Anticommuting sets for the transverse-field Ising model on a triangle with three tails

Each site has a spin ½ with Pauli matrices X, Y, Z, and a string is a product of these. Enclose the lowest eigenvalue E₀ of
  (a) H = Z₁Z₂ + Z₁Z₃ + 2Z₁Z₄ + Z₂Z₃ + 2Z₂Z₅ + 2Z₃Z₆ − 3X₁ − 3X₂ − 3X₃ − 3X₄ − 3X₅ − 3X₆
  (b) H = Z₁Z₂ + Z₁Z₃ + Z₁Z₄ + Z₂Z₃ + Z₂Z₅ + Z₃Z₆ − 5X₁ − 5X₂ − 5X₃ − 5X₄ − 2X₅ − 2X₆

Bounds are rounded outwards (lower ones down, upper ones up). Percentages come from the rounded numbers as printed.

(a) Giving each term its own lowest eigenvalue, E₀ ≥ −27. These terms anticommute:
  Z₁Z₂ with X₁, X₂
  Z₁Z₃ with X₁, X₃
  Z₁Z₄ with X₁, X₄
  Z₂Z₃ with X₂, X₃
  Z₂Z₅ with X₂, X₅
  Z₃Z₆ with X₃, X₆
A sum Σ aP of mutually anticommuting strings squares to Σ a², so it is at least −√(Σ a²). Splitting the terms into such groups,
  −3X₁ + Z₁Z₂ ≥ −√(9 + 1) = −√10
  −3X₂ + Z₂Z₃ ≥ −√(9 + 1) = −√10
  −3X₃ + Z₁Z₃ ≥ −√(9 + 1) = −√10
  −3X₄ + 2Z₁Z₄ ≥ −√(9 + 4) = −√13
  −3X₅ + 2Z₂Z₅ ≥ −√(9 + 4) = −√13
  −3X₆ + 2Z₃Z₆ ≥ −√(9 + 4) = −√13
and E₀ ≥ −3√10 − 3√13 ≥ −20.3035.

Putting a = ⟨P⟩ gives Σ⟨P⟩² ≤ 1 on any such set. These inequalities can be added with weights, even where the sets overlap. The weighted sets
  2 × {Z₁Z₂, X₁}
  2 × {Z₁Z₃, X₃}
  2 × {Z₂Z₃, X₂}
  1 × {Z₁Z₄, X₁}
  3 × {Z₁Z₄, X₄}
  1 × {Z₂Z₅, X₂}
  3 × {Z₂Z₅, X₅}
  1 × {Z₃Z₆, X₃}
  3 × {Z₃Z₆, X₆}
add up to 2⟨Z₁Z₂⟩² + 2⟨Z₁Z₃⟩² + 4⟨Z₁Z₄⟩² + 2⟨Z₂Z₃⟩² + 4⟨Z₂Z₅⟩² + 4⟨Z₃Z₆⟩² + 3⟨X₁⟩² + 3⟨X₂⟩² + 3⟨X₃⟩² + 3⟨X₄⟩² + 3⟨X₅⟩² + 3⟨X₆⟩² ≤ 18. By Cauchy–Schwarz, with each squared coupling divided by its coefficient in that sum,
  ⟨H⟩² ≤ 18·(1/2 + 1/2 + 4/4 + 1/2 + 4/4 + 4/4 + 9/3 + 9/3 + 9/3 + 9/3 + 9/3 + 9/3) = 405,
so E₀ ≥ −9√5 ≥ −20.1247.

For an upper bound, take these blocks side by side (unnormalized, with Z = 1 on ↑):
  3|↑↑⟩ + 4|↑↓⟩ + 4|↓↑⟩ + 3|↓↓⟩ on sites 1 and 4, with ⟨X₁⟩ = ⟨X₄⟩ = 24/25, ⟨Z₁⟩ = 0, ⟨Z₁Z₄⟩ = −7/25
  3|↑↑⟩ + 4|↑↓⟩ + 4|↓↑⟩ + 3|↓↓⟩ on sites 2 and 5, with ⟨X₂⟩ = ⟨X₅⟩ = 24/25, ⟨Z₂⟩ = 0, ⟨Z₂Z₅⟩ = −7/25
  3|↑↑⟩ + 4|↑↓⟩ + 4|↓↑⟩ + 3|↓↓⟩ on sites 3 and 6, with ⟨X₃⟩ = ⟨X₆⟩ = 24/25, ⟨Z₃⟩ = 0, ⟨Z₃Z₆⟩ = −7/25
A term's mean is the product of its parts' means in the blocks. This gives ⟨H⟩ = 2·(−7/25) + 2·(−7/25) + 2·(−7/25) − 3·(24/25) − 3·(24/25) − 3·(24/25) − 3·(24/25) − 3·(24/25) − 3·(24/25) = −18.96.

Hence −20.1247 ≤ E₀ ≤ −18.96, a gap of 6.1% of the trial energy's depth below the spectrum's mean (at 0). Numerically (uncertified) E₀ ≈ −19.2033, so the lower bound has 79% of the slack. In the numerical ground state the sets have Σ⟨P⟩² ≈ 0.88, 0.88, 0.88, 0.96, 1.00, 0.96, 1.00, 0.96, 1.00. Equality in the bound would need, among other things, ⟨Z₁Z₂⟩ ≈ −0.45, ⟨Z₁Z₃⟩ ≈ −0.45 and ⟨Z₂Z₃⟩ ≈ −0.45, where that state has −0.14, −0.14 and −0.14.

(b) Term by term, E₀ ≥ −30. Grouping the terms,
  −5X₁ + Z₁Z₂ ≥ −√(25 + 1) = −√26
  −5X₂ + Z₂Z₃ ≥ −√(25 + 1) = −√26
  −5X₃ + Z₁Z₃ ≥ −√(25 + 1) = −√26
  −5X₄ + Z₁Z₄ ≥ −√(25 + 1) = −√26
  −2X₅ + Z₂Z₅ ≥ −√(4 + 1) = −√5
  −2X₆ + Z₃Z₆ ≥ −√(4 + 1) = −√5
and E₀ ≥ −2√5 − 4√26 ≥ −24.8683.

The weighted sets
  6 × {Z₁Z₂, X₁}
  2 × {Z₁Z₃, X₁}
  4 × {Z₁Z₃, X₃}
  5 × {Z₂Z₃, X₂}
  1 × {Z₂Z₃, X₃}
  8 × {Z₁Z₄, X₄}
  3 × {Z₂Z₅, X₂}
  3 × {Z₂Z₅, X₅}
  3 × {Z₃Z₆, X₃}
  3 × {Z₃Z₆, X₆}
add up to 6⟨Z₁Z₂⟩² + 6⟨Z₁Z₃⟩² + 8⟨Z₁Z₄⟩² + 6⟨Z₂Z₃⟩² + 6⟨Z₂Z₅⟩² + 6⟨Z₃Z₆⟩² + 8⟨X₁⟩² + 8⟨X₂⟩² + 8⟨X₃⟩² + 8⟨X₄⟩² + 3⟨X₅⟩² + 3⟨X₆⟩² ≤ 38. By Cauchy–Schwarz,
  ⟨H⟩² ≤ 38·(1/6 + 1/6 + 1/8 + 1/6 + 1/6 + 1/6 + 25/8 + 25/8 + 25/8 + 25/8 + 4/3 + 4/3) = 2451/4,
so E₀ ≥ −√2451/2 ≥ −24.7538.

For an upper bound, take these blocks side by side:
  |↑↑⟩ + |↑↓⟩ + |↓↑⟩ + |↓↓⟩ on sites 1 and 4, with ⟨X₁⟩ = ⟨X₄⟩ = 1, ⟨Z₁⟩ = ⟨Z₁Z₄⟩ = 0
  5|↑↑⟩ + 6|↑↓⟩ + 6|↓↑⟩ + 5|↓↓⟩ on sites 2 and 5, with ⟨X₂⟩ = ⟨X₅⟩ = 60/61, ⟨Z₂⟩ = 0, ⟨Z₂Z₅⟩ = −11/61
  5|↑↑⟩ + 6|↑↓⟩ + 6|↓↑⟩ + 5|↓↓⟩ on sites 3 and 6, with ⟨X₃⟩ = ⟨X₆⟩ = 60/61, ⟨Z₃⟩ = 0, ⟨Z₃Z₆⟩ = −11/61
This gives ⟨H⟩ = −11/61 − 11/61 − 5 − 5·(60/61) − 5·(60/61) − 5 − 2·(60/61) − 2·(60/61) = −1472/61 ≤ −24.1311.

Hence −24.7538 ≤ E₀ ≤ −24.1311, a gap of 2.6% of the trial energy's depth below the spectrum's mean (at 0). Numerically E₀ ≈ −24.3299, so the lower bound has 68% of the slack. In the ground state the sets have Σ⟨P⟩² ≈ 0.98, 0.98, 0.97, 0.97, 0.97, 1.00, 0.98, 1.00, 0.98, 1.00. Equality in the bound would need, among other things, ⟨Z₁Z₂⟩ ≈ −0.26, ⟨Z₁Z₃⟩ ≈ −0.26 and ⟨Z₂Z₃⟩ ≈ −0.26, where that state has −0.09, −0.09 and −0.09.